# A lower bound from separate bonds, with squares for the couplings between them: 6 electrons in 5 orbitals of formyl cyanide

Formyl cyanide (C₂HNO, SMILES O=CC#N, with its heavy atoms numbered from the left). It lies in the xy plane. Bond lengths in Å: C2–C3 1.45; C3–N 1.15. We keep 6 electrons in 5 atom-centred combinations of RHF/6-31G orbitals, and freeze the other 22. They are 1 = sp(C2→C3), 2 = sp(C3→C2), 3 = p(O), 4 = pz(C3), 5 = pz(N). Only the Coulomb integrals (pp|qq) and the larger exchange integrals (pq|pq) are kept, and the mean field of the others is included in h.

H = Σ h_pq E_pq + ½ Σ (pq|rs) (E_pq E_rs − δ_qr E_ps), where E_pq = a†_p↑ a_q↑ + a†_p↓ a_q↓. It is defined by these rounded integrals, in units of 10 millihartree, with h_pq = h_qp and (pq|rs) = (qp|rs) = (rs|pq). Any others are zero.
h11 = −242, h22 = −260, h33 = −231, h44 = −229, h55 = −176, h12 = −52, h13 = 15, h23 = −5, h45 = −21
(11|11) = 84, (11|22) = 53, (11|33) = 36, (11|44) = 39, (11|55) = 23, (22|22) = 85, (22|33) = 26, (22|44) = 64, (22|55) = 33, (33|33) = 79, (33|44) = 22, (33|55) = 16, (44|44) = 63, (44|55) = 37, (55|55) = 74
(24|24) = 9

Proved bounds are rounded outwards, the gaps between them come from the printed numbers, and a number after “at most” is rounded up. Means, estimates and other approximate numbers below are rounded one at a time, so a list of them can miss its exact total in the last digit, and one that shows as zero may just be small. The bounds and gains that are used to compare choices come from unrounded coefficients, so a proof with rounded ones can differ from them. Choices that are combined are tuned again together, so their gains do not simply add.

The aim is to bound the lowest energy E of 6 electrons from below, while solving nothing larger than two orbitals. Write E12 for E_pq with p = 1 and q = 2, n1 = E11, T12 = E12 + E21, d1 = n1 (n1 − 1)/2 for double occupation, and |X|² = X†X.

An exchange integral K = (pq|pq) contributes −½ K n_p n_q − 2K S_p·S_q + K P_pq to H, where S_p is the spin in orbital p and P_pq = (E_pq² + E_qp²)/2 moves a pair. Between fragments, count its first term as part of the Coulomb repulsion.

## Choosing the fragments

Keep together pairs of orbitals that form bonds in the Hartree–Fock state, and give each fragment the number of electrons that it has there, rounded:
A: orbitals 1 and 2, joined by h12 = −52, with two electrons
B: orbital 3, with two electrons
C: orbitals 4 and 5, joined by h45 = −21, with two electrons
Solving each bond in the mean field of the rest gives occupations near m = (1, 1, 2, 1, 1). The potential that these put on each orbital from the other fragments is (134, 144.5, 100, 142.5, 88). Measure each fragment's excess of electrons Q, and each bond's dipole D, from them:
QA = n1 + n2 − 2, QB = n3 − 2, QC = n4 + n5 − 2
DA = (n1 − n2)/2, DC = (n4 − n5)/2

Then, with the mean field's double counting as the constant,
H = −354.5 + HA + HB + HC + W + 15 T13 − 5 T23 − 18 S2·S4 + 9 P24
HA = −108 n1 − 115.5 n2 + 84 d1 + 85 d2 + 53 n1 n2 − 52 T12
HB = −131 n3 + 79 d3
HC = −86.5 n4 − 88 n5 + 63 d4 + 74 d5 + 37 n4 n5 − 21 T45
W = 31 QA QB + 38.625 QA QC + 21.25 QA DC + 19 QB QC + 10 QB DA + 6 QB DC − 15.25 QC DA − 10.5 DA DC

## A trial state

Each bond's lowest singlet comes from a 3 × 3 matrix. With the electrons created in the order of their orbitals, up before down, the fragments' states are close to
φA = 41|20⟩ + 50|↑↓⟩ − 50|↓↑⟩ + 45|02⟩, with ⟨HA⟩ ≈ −260.10 and ⟨DA²⟩ ≈ 0.43
φB = |2⟩, with ⟨HB⟩ ≈ −183.00
φC = 37|20⟩ + 50|↑↓⟩ − 50|↓↑⟩ + 33|02⟩, with ⟨HC⟩ ≈ −166.69 and ⟨DC²⟩ ≈ 0.33
From the unrounded means, their product Φ has an energy of about −964.27. Mixing in a little of what the couplings do to it, in amounts that are tuned numerically with the whole of H, gives
ψ = (1 + 0.05 DA DC − 0.14 E13 + 0.08 E23) Φ
and summing exactly over its determinants shows that E ≤ −968.88.

## A first bound

Each T lies between −2 and 2, so the hops between fragments contribute at least −40. Each P_pq − 2 S_p·S_q is at least −1, as its two parts act on different occupations, so the exchange contributes at least −9. W has only cross terms, and since 2xy ≥ −x² − y², it becomes a sum of squares once enough of each Q² and D² is added. What is added is subtracted from that fragment's Hamiltonian. The amounts are tuned numerically. A Q² costs nothing so long as the fragment still prefers its own number of electrons, but a D² costs its mean value, so the tuning keeps those small.

Completing squares exactly, with the last Q eliminated, confirms that
W + 57.2 QA² + 35.6 QB² + 34.1 QC² + 9.2 DA² + 9.4 DC² ≥ 0.
Subtract from each fragment's Hamiltonian all the terms that were added for it to complete squares, and also μQ, with μ = −16, which changes nothing as the Q add up to zero. Its lowest levels with each number of electrons, rounded down, are then these.

| fragment | 0 | 1 | 2 | 3 | 4 |
| --- | --- | --- | --- | --- | --- |
| A | −260.80 | −239.39 | −264.14 | −240.36 | −262.80 |
| B | −174.40 | −182.60 | −183.00 | none | none |
| C | −168.40 | −160.72 | −169.99 | −161.24 | −168.40 |

Adding the lowest of each gives E ≥ −354.5 − 40 − 9 − 264.14 − 183 − 169.99 = −1020.63.

The lower bound is at most 51.75 below the upper bound. Evaluating each nonnegative part in ψ shows where that slack lies.

| part | slack |
| --- | --- |
| the bound on the hops | 31.53 |
| the bound on the exchange | 9.00 |
| the quadratic form | 9.71 |
| fragment A, above its lowest level | 1.27 |
| fragment B, above its lowest level | 0.02 |
| fragment C, above its lowest level | 0.22 |

## What to improve

The couplings lower the energy from Φ to ψ by only about 4.61, as they act at second order, while this bound pays for them at first order. The cure is to use squares whose large part gives zero on Φ.

For the hops, it may help to use each bond's bonding and antibonding orbitals, which are nearly full and nearly empty unless the bond is stretched. Name them after the bond, with a star for antibonding. Before normalizing, simple ones are
A = (1, 1) and A* = (1, −1) on orbitals 1 and 2, with ⟨nA*⟩ ≈ 0.01 in φA
C = (1, 1) and C* = (1, −1) on orbitals 4 and 5, with ⟨nC*⟩ ≈ 0.06 in φC
Between the normalized orbitals, the hops are
(10/√2) T(A, 3) + (20/√2) T(A*, 3)

With the best coefficients, better squares would gain this much (computed, not proved).

| better squares for | gain |
| --- | --- |
| the hops as they stand | 29.53 |
| the hops in terms of bonding and antibonding orbitals | 32.58 |
| the exchange | 7.22 |
| the dipoles | 6.79 |

Combined with the exchange and the dipoles, the two ways of treating the hops would gain about 46.06 and 47.47 in all, when tuned together. Treat the hops in terms of bonding and antibonding orbitals, the exchange and the dipoles.

Besides rounding, two things can make a proof fall short: its tuning leaves safety margins, and it doesn't split a coupling between two fragments if either unrounded part would be under a fifth of it.

## Squares for the hops that Pauli's principle blocks

A hop τ T between two nearly full orbitals p and q can hardly act. Summing over spin, |α a_p† − τ a_q†|²/α = τ T_pq + α (2 − n_p) + (τ²/α)(2 − n_q), in which both new terms nearly vanish on Φ. Between two nearly empty orbitals, use |α a_p + τ a_q|²/α in the same way. With α tuned, and rounding up,
(10/√2) T(A, 3) + 12.4(2 − nA) + 4.04(2 − n3) ≥ 0

## Squares for the charge transfer

Let [Q > 0] and [Q < 0] project on too many and too few electrons in the fragment of orbital p. Removing an electron from p either starts from Q > 0 or ends at Q < 0, so, summing over spin,
|α a_p [Q > 0] + τ a_q|²/α + |α′ a_p† [Q < 0] − τ a_q†|²/α′ = τ T_pq + α n_p [Q > 0] + (τ²/α) n_q + α′ (2 − n_p) [Q < 0] + (τ²/α′)(2 − n_q).
The terms with α and α′ act only on ionized fragments, whose levels have room to come down. A hop's coefficient can be split into a part τ for each of its ends, to use the room in both fragments. With tuned values, and rounding up,
(12/√2) T(A*, 3) + 40.8 nA* [QA > 0] + 1.77 n3 + 17.7(2 − nA*) [QA < 0] + 4.07(2 − n3) ≥ 0
(8/√2) T(A*, 3) + 24(2 − n3) [QB < 0] + 1.34(2 − nA*) ≥ 0

## Squares for the exchange

The spin S_p of one orbital in a bond turns the bond's singlet into its triplet. So does the anti-Hermitian spin current S_pq − S_qp, where S_pq = ½ a_p† σ a_q with σ the Pauli matrices. A combination Y of the two annihilates the singlet if, apart from its sign, the current's coefficient is the covalent amplitude divided by the sum of the ionic ones. Rounding that gives
Y2 = S2 + 0.58(S12 − S21)
Y4 = S4 − 0.71(S45 − S54)

For a spin S_r in another fragment, summing over components, |α Y_p + ½ τ S_r|²/α = τ S_p·S_r + α |Y_p|² + (τ²/4α) S_r², and α can grow until an excited level of p's fragment comes down to its ground state. With tuned values, and rounding up,
−8 S2·S4 + 20|Y2|² + 0.8 S4² ≥ 0
−10 S2·S4 + 23|Y4|² + 1.09 S2² ≥ 0

Removing a pair from orbital p, with b_p = a_p↓ a_p↑, either starts from Q > 0 in its fragment or ends at Q < −1. With brackets for the projectors on these, and e_p = 1 − n_p + d_p for an empty orbital, the squares |α b_p [Q > 0] + τ b_q|²/α + |α′ b_p† [Q < −1] + τ b_q†|²/α′ give, after rounding up,
3 P24 + 7.6 d2 [QA > 0] + 1.19 d4 + 54 e2 [QA < −1] + 0.17 e4 ≥ 0
6 P24 + 17.6 d4 [QC > 0] + 2.05 d2 + 57 e4 [QC < −1] + 0.64 e2 ≥ 0

## Squares for the dispersion

Give half of each product of two dipoles to each of its bonds. The terms of W with a dipole are then Σ D V, where the fields are
VA = 10 QB − 15.25 QC − 5.25 DC
VC = 21.25 QA + 6 QB − 5.25 DA
D doesn't vanish on a bond's state φ, but the anti-Hermitian current E_pq − E_qp excites φ in nearly the same way. So R = D + y (E_pq − E_qp) nearly annihilates it, when y minimizes the length of Rφ:
RA = DA − 0.43(E12 − E21), with ⟨|RA|²⟩ ≈ 0.002 in φA
RC = DC − 0.35(E45 − E54), with ⟨|RC|²⟩ ≈ 0.002 in φC
The current drops out of the cross term of the square w |R + V/2w|² = w |R|² + D V + V²/4w, because it commutes with V. That replaces D V by −V²/4w, a polarization energy, and subtracts w |R|² from the bond's Hamiltonian. So w can grow until that brings one of the bond's other levels down to φ. Tuning all the coefficients together gives w = 33.2 for A and w = 22.9 for C. What is left of W is its terms with two Q, which we call W′.

## The improved bound

Completing squares exactly, with the last Q eliminated, confirms that
W′ − VA²/132.8 − VC²/91.6 + 29.3 QA² + 7.2 QB² + 20.4 QC² + 0.8 DA² + 0.6 DC² ≥ 0.
Subtract from each fragment's Hamiltonian all the terms that were added for it to complete squares, and also μQ, with μ = −14, which changes nothing as the Q add up to zero. Its lowest levels with each number of electrons, rounded down, are then these.

| fragment | 0 | 1 | 2 | 3 | 4 |
| --- | --- | --- | --- | --- | --- |
| A | −262.72 | −264.40 | −264.62 | −263.64 | −246.45 |
| B | −121.02 | −186.08 | −186.54 | none | none |
| C | −166.77 | −156.16 | −167.69 | −166.62 | −136.39 |

Adding the lowest of each gives E ≥ −354.5 − 264.62 − 186.54 − 167.69 = −973.35.

The lower bound is at most 4.47 below the upper bound. Evaluating each nonnegative part in ψ shows where that slack lies.

| part | slack |
| --- | --- |
| the squares for T(A, 3) | 0.25 |
| the squares for T(A*, 3) | 0.87 |
| the squares for S2·S4 | 1.05 |
| the squares for P24 | 1.04 |
| the square with RA | 0.12 |
| the square with RC | 0.25 |
| the quadratic form | 0.44 |
| fragment A, above its lowest level | 0.30 |
| fragment B, above its lowest level | 0.02 |
| fragment C, above its lowest level | 0.13 |

## Result

So −973.35 ≤ E ≤ −968.88 is proved for this Hamiltonian. The window is 4.47 wide (about 45 millihartree). Diagonalizing in floating point gives E ≈ −969.25, which isn't part of the proof.

# The same method for 6 electrons in 5 orbitals of formyl cyanide with its C2–C3 bond stretched to 1.65 Å

Formyl cyanide (C₂HNO, SMILES O=CC#N, with its heavy atoms numbered from the left), with its C2–C3 bond stretched from 1.45 to 1.65 Å. It lies in the xy plane. Bond lengths in Å: C3–N 1.14. We keep 6 electrons in 5 atom-centred combinations of RHF/6-31G orbitals, and freeze the other 22. They are 1 = sp(C2→C3), 2 = sp(C3→C2), 3 = p(O), 4 = pz(C3), 5 = pz(N). Only the Coulomb integrals (pp|qq) and the larger exchange integrals (pq|pq) are kept, and the mean field of the others is included in h.

H = Σ h_pq E_pq + ½ Σ (pq|rs) (E_pq E_rs − δ_qr E_ps), where E_pq = a†_p↑ a_q↑ + a†_p↓ a_q↓. It is defined by these rounded integrals, in units of 10 millihartree, with h_pq = h_qp and (pq|rs) = (qp|rs) = (rs|pq). Any others are zero.
h11 = −232, h22 = −253, h33 = −226, h44 = −220, h55 = −173, h12 = −36, h13 = 15, h23 = −4, h45 = −21
(11|11) = 79, (11|22) = 47, (11|33) = 36, (11|44) = 35, (11|55) = 21, (22|22) = 79, (22|33) = 24, (22|44) = 62, (22|55) = 32, (33|33) = 80, (33|44) = 21, (33|55) = 15, (44|44) = 63, (44|55) = 37, (55|55) = 75
(24|24) = 9

The aim is to bound the lowest energy E of 6 electrons from below, while solving nothing larger than two orbitals.

## Choosing the fragments

Keep together pairs of orbitals that form bonds in the Hartree–Fock state, and give each fragment the number of electrons that it has there, rounded:
A: orbitals 1 and 2, joined by h12 = −36, with two electrons
B: orbital 3, with two electrons
C: orbitals 4 and 5, joined by h45 = −21, with two electrons
Solving each bond in the mean field of the rest gives occupations near m = (0.9, 1.1, 2, 1, 1). The potential that these put on each orbital from the other fragments is (128, 137.5, 94.8, 136.75, 84.1). Measure each fragment's excess of electrons Q, and each bond's dipole D, from them:
QA = n1 + n2 − 2, QB = n3 − 2, QC = n4 + n5 − 2
DA = (n1 − n2)/2 + 0.1, DC = (n4 − n5)/2

Then, with the mean field's double counting as the constant,
H = −338.45 + HA + HB + HC + W + 15 T13 − 4 T23 − 18 S2·S4 + 9 P24
HA = −104 n1 − 115.5 n2 + 79 d1 + 79 d2 + 47 n1 n2 − 36 T12
HB = −131.2 n3 + 80 d3
HC = −83.25 n4 − 88.9 n5 + 63 d4 + 75 d5 + 37 n4 n5 − 21 T45
W = 30 QA QB + 36.375 QA QC + 19.75 QA DC + 18 QB QC + 12 QB DA + 6 QB DC − 16.75 QC DA − 11.5 DA DC

## A trial state

Each bond's lowest singlet comes from a 3 × 3 matrix. With the electrons created in the order of their orbitals, up before down, the fragments' states are close to
φA = 35|20⟩ + 50|↑↓⟩ − 50|↓↑⟩ + 46|02⟩, with ⟨HA⟩ ≈ −230.83 and ⟨DA²⟩ ≈ 0.39
φB = |2⟩, with ⟨HB⟩ ≈ −182.40
φC = 35|20⟩ + 50|↑↓⟩ − 50|↓↑⟩ + 34|02⟩, with ⟨HC⟩ ≈ −164.09 and ⟨DC²⟩ ≈ 0.32
From the unrounded means, their product Φ has an energy of about −915.77. Mixing in a little of what the couplings do to it, in amounts that are tuned numerically with the whole of H, gives
ψ = (1 + 0.07 DA DC − 0.2 E13 + 0.09 E23) Φ
and summing exactly over its determinants shows that E ≤ −921.74.

## A first bound

Each T lies between −2 and 2, so the hops between fragments contribute at least −38. Each P_pq − 2 S_p·S_q is at least −1, as its two parts act on different occupations, so the exchange contributes at least −9.

Completing squares exactly, with the last Q eliminated, confirms that
W + 42.5 QA² + 36.3 QB² + 34.3 QC² + 10.9 DA² + 10.4 DC² ≥ 0.
Subtract from each fragment's Hamiltonian all the terms that were added for it to complete squares, and also μQ, with μ = −14, which changes nothing as the Q add up to zero. Its lowest levels with each number of electrons, rounded down, are then these.

| fragment | 0 | 1 | 2 | 3 | 4 |
| --- | --- | --- | --- | --- | --- |
| A | −198.11 | −205.39 | −235.28 | −223.89 | −235.11 |
| B | −173.20 | −181.50 | −182.40 | none | none |
| C | −165.20 | −158.17 | −167.72 | −159.37 | −167.50 |

Adding the lowest of each gives E ≥ −338.45 − 38 − 9 − 235.28 − 182.4 − 167.72 = −970.85.

The lower bound is at most 49.11 below the upper bound.

| part | slack |
| --- | --- |
| the bound on the hops | 27.46 |
| the bound on the exchange | 9.00 |
| the quadratic form | 11.12 |
| fragment A, above its lowest level | 1.15 |
| fragment B, above its lowest level | 0.07 |
| fragment C, above its lowest level | 0.30 |
| rounding of the total and of the rows above | 0.01 |

## What to improve

The couplings lower the energy from Φ to ψ by only about 5.97, as they act at second order, while this bound pays for them at first order.

For the hops, it may help to use each bond's bonding and antibonding orbitals, which are nearly full and nearly empty unless the bond is stretched. Before normalizing, simple ones are
A = (1, 1) and A* = (1, −1) on orbitals 1 and 2, with ⟨nA*⟩ ≈ 0.03 in φA
C = (1, 1) and C* = (1, −1) on orbitals 4 and 5, with ⟨nC*⟩ ≈ 0.07 in φC
Between the normalized orbitals, the hops are
(11/√2) T(A, 3) + (19/√2) T(A*, 3)

With the best coefficients, better squares would gain this much (computed, not proved).

| better squares for | gain |
| --- | --- |
| the hops as they stand | 27.11 |
| the hops in terms of bonding and antibonding orbitals | 29.30 |
| the exchange | 6.58 |
| the dipoles | 7.73 |

Combined with the exchange and the dipoles, the two ways of treating the hops would gain about 43.92 and 44.23 in all, when tuned together. Treat the hops in terms of bonding and antibonding orbitals, the exchange and the dipoles.

## Squares for the hops that Pauli's principle blocks

With α tuned, and rounding up,
(11/√2) T(A, 3) + 12.3(2 − nA) + 4.92(2 − n3) ≥ 0

## Squares for the charge transfer

With tuned values, and rounding up,
(8/√2) T(A*, 3) + 22 nA* [QA > 0] + 1.46 n3 + 16.1(2 − nA*) [QA < 0] + 1.99(2 − n3) ≥ 0
(11/√2) T(A*, 3) + 26.2(2 − n3) [QB < 0] + 2.31(2 − nA*) ≥ 0

## Squares for the exchange

The spin S_p of one orbital in a bond turns the bond's singlet into its triplet. So does the anti-Hermitian spin current S_pq − S_qp, where S_pq = ½ a_p† σ a_q with σ the Pauli matrices. A combination Y of the two annihilates the singlet if, apart from its sign, the current's coefficient is the covalent amplitude divided by the sum of the ionic ones. Rounding that gives
Y2 = S2 + 0.62(S12 − S21)
Y4 = S4 − 0.72(S45 − S54)

With tuned values, and rounding up,
−7 S2·S4 + 10|Y2|² + 1.23 S4² ≥ 0
−11 S2·S4 + 21|Y4|² + 1.45 S2² ≥ 0

Removing a pair from orbital p, with b_p = a_p↓ a_p↑, either starts from Q > 0 in its fragment or ends at Q < −1. With brackets for the projectors on these, and e_p = 1 − n_p + d_p for an empty orbital, the squares |α b_p [Q > 0] + τ b_q|²/α + |α′ b_p† [Q < −1] + τ b_q†|²/α′ give
9 P24 + 19.8 d4 [QC > 0] + 4.1 d2 + 65 e4 [QC < −1] + 1.25 e2 ≥ 0

## Squares for the dispersion

The terms of W with a dipole are then Σ D V, where the fields are
VA = 12 QB − 16.75 QC − 5.75 DC
VC = 19.75 QA + 6 QB − 5.75 DA
D doesn't vanish on a bond's state φ, but the anti-Hermitian current E_pq − E_qp excites φ in nearly the same way. So R = D + y (E_pq − E_qp) nearly annihilates it, when y minimizes the length of Rφ:
RA = DA − 0.4(E12 − E21), with ⟨|RA|²⟩ ≈ 0.001 in φA
RC = DC − 0.34(E45 − E54), with ⟨|RC|²⟩ ≈ 0.000 in φC
Tuning all the coefficients together gives w = 35.3 for A and w = 26.4 for C.

## The improved bound

Completing squares exactly, with the last Q eliminated, confirms that
W′ − VA²/141.2 − VC²/105.6 + 26.5 QA² + 8.1 QB² + 19 QC² + 0.8 DA² + 0.8 DC² ≥ 0.
Subtract from each fragment's Hamiltonian all the terms that were added for it to complete squares, and also μQ, with μ = −11, which changes nothing as the Q add up to zero. Its lowest levels with each number of electrons, rounded down, are then these.

| fragment | 0 | 1 | 2 | 3 | 4 |
| --- | --- | --- | --- | --- | --- |
| A | −191.04 | −237.26 | −238.10 | −237.56 | −225.47 |
| B | −120.62 | −184.87 | −185.32 | none | none |
| C | −163.00 | −147.99 | −164.99 | −164.27 | −132.10 |

Adding the lowest of each gives E ≥ −338.45 − 238.1 − 185.32 − 164.99 = −926.86.

The lower bound is at most 5.12 below the upper bound.

| part | slack |
| --- | --- |
| the squares for T(A, 3) | 0.38 |
| the squares for T(A*, 3) | 0.97 |
| the squares for S2·S4 | 1.41 |
| the squares for P24 | 1.30 |
| the square with RA | 0.09 |
| the square with RC | 0.19 |
| the quadratic form | 0.52 |
| fragment A, above its lowest level | 0.20 |
| fragment B, above its lowest level | 0.04 |
| fragment C, above its lowest level | 0.02 |

## Result

So −926.86 ≤ E ≤ −921.74 is proved for this Hamiltonian. The window is 5.12 wide (about 51 millihartree). Diagonalizing in floating point gives E ≈ −922.28, which isn't part of the proof.

# The same method for 6 electrons in 5 orbitals of formyl cyanide with its C2–C3 bond stretched to 2.35 Å

Formyl cyanide (C₂HNO, SMILES O=CC#N, with its heavy atoms numbered from the left), with its C2–C3 bond stretched from 1.45 to 2.35 Å. It lies in the xy plane. Bond lengths in Å: O–C2 1.20; C3–N 1.15. We keep 6 electrons in 5 atom-centred combinations of RHF/6-31G orbitals, and freeze the other 22. They are 1 = sp(C2→C3), 2 = sp(C3→C2), 3 = p(O), 4 = pz(C3), 5 = pz(N). Only the Coulomb integrals (pp|qq) and the larger exchange integrals (pq|pq) are kept, and the mean field of the others is included in h.

H = Σ h_pq E_pq + ½ Σ (pq|rs) (E_pq E_rs − δ_qr E_ps), where E_pq = a†_p↑ a_q↑ + a†_p↓ a_q↓. It is defined by these rounded integrals, in units of 10 millihartree, with h_pq = h_qp and (pq|rs) = (qp|rs) = (rs|pq). Any others are zero.
h11 = −200, h22 = −226, h33 = −210, h44 = −199, h55 = −164, h12 = −14, h13 = 16, h23 = −3, h45 = −20
(11|11) = 68, (11|22) = 32, (11|33) = 36, (11|44) = 26, (11|55) = 17, (22|22) = 66, (22|33) = 19, (22|44) = 56, (22|55) = 30, (33|33) = 83, (33|44) = 16, (33|55) = 12, (44|44) = 63, (44|55) = 37, (55|55) = 75
(24|24) = 8

The aim is to bound the lowest energy E of 6 electrons from below, while solving nothing larger than two orbitals.

## Choosing the fragments

Keep together pairs of orbitals that form bonds in the Hartree–Fock state, and give each fragment the number of electrons that it has there, rounded:
A: orbitals 1 and 2, joined by h12 = −14, with two electrons
B: orbital 3, with two electrons
C: orbitals 4 and 5, joined by h45 = −20, with two electrons
Solving each bond in the mean field of the rest gives occupations near m = (0.8, 1.2, 2, 1, 1). The potential that these put on each orbital from the other fragments is (115, 120, 79.6, 115.2, 73.6). Measure each fragment's excess of electrons Q, and each bond's dipole D, from them:
QA = n1 + n2 − 2, QB = n3 − 2, QC = n4 + n5 − 2
DA = (n1 − n2)/2 + 0.2, DC = (n4 − n5)/2

Then, with the mean field's double counting as the constant,
H = −292 + HA + HB + HC + W + 16 T13 − 3 T23 − 16 S2·S4 + 8 P24
HA = −85 n1 − 106 n2 + 68 d1 + 66 d2 + 32 n1 n2 − 14 T12
HB = −130.4 n3 + 83 d3
HC = −83.8 n4 − 90.4 n5 + 63 d4 + 75 d5 + 37 n4 n5 − 20 T45
W = 27.5 QA QB + 31.25 QA QC + 15.5 QA DC + 14 QB QC + 17 QB DA + 4 QB DC − 19.5 QC DA − 13 DA DC

## A trial state

Each bond's lowest singlet comes from a 3 × 3 matrix. With the electrons created in the order of their orbitals, up before down, the fragments' states are close to
φA = 19|20⟩ + 50|↑↓⟩ − 50|↓↑⟩ + 45|02⟩, with ⟨HA⟩ ≈ −176.91 and ⟨DA²⟩ ≈ 0.27
φB = |2⟩, with ⟨HB⟩ ≈ −177.80
φC = 33|20⟩ + 50|↑↓⟩ − 50|↓↑⟩ + 34|02⟩, with ⟨HC⟩ ≈ −164.28 and ⟨DC²⟩ ≈ 0.31
From the unrounded means, their product Φ has an energy of about −811.00. Mixing in a little of what the couplings do to it, in amounts that are tuned numerically with the whole of H, gives
ψ = (1 + 0.1 DA DC − 0.38 E13 + 0.17 E23) Φ
and summing exactly over its determinants shows that E ≤ −822.57.

## A first bound

Each T lies between −2 and 2, so the hops between fragments contribute at least −38. Each P_pq − 2 S_p·S_q is at least −1, as its two parts act on different occupations, so the exchange contributes at least −8.

Completing squares exactly, with the last Q eliminated, confirms that
W + 24.8 QA² + 27.2 QB² + 31.7 QC² + 15.3 DA² + 10.7 DC² ≥ 0.
Subtract from each fragment's Hamiltonian all the terms that were added for it to complete squares, and also μQ, with μ = −20, which changes nothing as the Q add up to zero. Its lowest levels with each number of electrons, rounded down, are then these.

| fragment | 0 | 1 | 2 | 3 | 4 |
| --- | --- | --- | --- | --- | --- |
| A | −139.82 | −160.60 | −181.61 | −181.09 | −179.82 |
| B | −148.80 | −177.60 | −177.80 | none | none |
| C | −166.80 | −161.75 | −167.95 | −152.86 | −149.20 |

Adding the lowest of each gives E ≥ −292 − 38 − 8 − 181.61 − 177.8 − 167.95 = −865.36.

The lower bound is at most 42.79 below the upper bound.

| part | slack |
| --- | --- |
| the bound on the hops | 20.94 |
| the bound on the exchange | 8.00 |
| the quadratic form | 12.56 |
| fragment A, above its lowest level | 0.85 |
| fragment B, above its lowest level | 0.05 |
| fragment C, above its lowest level | 0.39 |

## What to improve

The couplings lower the energy from Φ to ψ by only about 11.57, as they act at second order, while this bound pays for them at first order.

For the hops, it may help to use each bond's bonding and antibonding orbitals, which are nearly full and nearly empty unless the bond is stretched. Before normalizing, simple ones are
A = (3, 4) and A* = (4, −3) on orbitals 1 and 2, with ⟨nA*⟩ ≈ 0.11 in φA
C = (1, 1) and C* = (1, −1) on orbitals 4 and 5, with ⟨nC*⟩ ≈ 0.08 in φC
Between the normalized orbitals, the hops are
7.2 T(A, 3) + 14.6 T(A*, 3)

With the best coefficients, better squares would gain this much (computed, not proved).

| better squares for | gain |
| --- | --- |
| the hops as they stand | 21.28 |
| the hops in terms of bonding and antibonding orbitals | 20.51 |
| the exchange | 4.48 |
| the dipoles | 7.42 |

Combined with the exchange and the dipoles, the two ways of treating the hops would gain about 30.91 and 30.29 in all, when tuned together. Treat the hops as they stand, the exchange and the dipoles.

## Squares for the charge transfer

With tuned values, and rounding up,
16 T13 + 24.1(2 − n3) [QB < 0] + 10.63(2 − n1) ≥ 0
−3 T23 + 1.92(2 − n3) [QB < 0] + 4.69(2 − n2) ≥ 0

## Squares for the exchange

The spin S_p of one orbital in a bond turns the bond's singlet into its triplet. So does the anti-Hermitian spin current S_pq − S_qp, where S_pq = ½ a_p† σ a_q with σ the Pauli matrices. A combination Y of the two annihilates the singlet if, apart from its sign, the current's coefficient is the covalent amplitude divided by the sum of the ionic ones. Rounding that gives
Y4 = S4 − 0.75(S45 − S54)

With tuned values, and rounding up,
−16 S2·S4 + 13.9|Y4|² + 4.61 S2² ≥ 0

Removing a pair from orbital p, with b_p = a_p↓ a_p↑, either starts from Q > 0 in its fragment or ends at Q < −1. With brackets for the projectors on these, and e_p = 1 − n_p + d_p for an empty orbital, the squares |α b_p [Q > 0] + τ b_q|²/α + |α′ b_p† [Q < −1] + τ b_q†|²/α′ give
8 P24 + 18.7 d4 [QC > 0] + 3.43 d2 + 73 e4 [QC < −1] + 0.88 e2 ≥ 0

## Squares for the dispersion

The terms of W with a dipole are then Σ D V, where the fields are
VA = 17 QB − 19.5 QC − 6.5 DC
VC = 15.5 QA + 4 QB − 6.5 DA
D doesn't vanish on a bond's state φ, but the anti-Hermitian current E_pq − E_qp excites φ in nearly the same way. So R = D + y (E_pq − E_qp) nearly annihilates it, when y minimizes the length of Rφ:
RA = DA − 0.3(E12 − E21), with ⟨|RA|²⟩ ≈ 0.013 in φA
RC = DC − 0.33(E45 − E54), with ⟨|RC|²⟩ ≈ 0.000 in φC
Tuning all the coefficients together gives w = 27.2 for A and w = 25.3 for C.

## The improved bound

Completing squares exactly, with the last Q eliminated, confirms that
W′ − VA²/108.8 − VC²/101.2 + 21.2 QA² + 11.5 QB² + 17.9 QC² + 1.4 DA² + 2.1 DC² ≥ 0.
Subtract from each fragment's Hamiltonian all the terms that were added for it to complete squares, and also μQ, with μ = −9.5, which changes nothing as the Q add up to zero. Its lowest levels with each number of electrons, rounded down, are then these.

| fragment | 0 | 1 | 2 | 3 | 4 |
| --- | --- | --- | --- | --- | --- |
| A | −136.47 | −172.86 | −199.99 | −199.56 | −190.38 |
| B | −117.04 | −177.42 | −177.80 | none | none |
| C | −163.60 | −139.47 | −165.14 | −164.57 | −133.70 |

Adding the lowest of each gives E ≥ −292 − 199.99 − 177.8 − 165.14 = −834.93.

The lower bound is at most 12.36 below the upper bound.

| part | slack |
| --- | --- |
| the squares for T13 | 2.14 |
| the squares for T23 | 1.60 |
| the squares for S2·S4 | 2.14 |
| the squares for P24 | 1.22 |
| the square with RA | 0.79 |
| the square with RC | 0.30 |
| the quadratic form | 1.14 |
| fragment A, above its lowest level | 2.73 |
| fragment B, above its lowest level | 0.09 |
| fragment C, above its lowest level | 0.22 |
| rounding of the total and of the rows above | −0.01 |

## Result

So −834.93 ≤ E ≤ −822.57 is proved for this Hamiltonian. The window is 12.36 wide (about 124 millihartree). Diagonalizing in floating point gives E ≈ −824.32, which isn't part of the proof.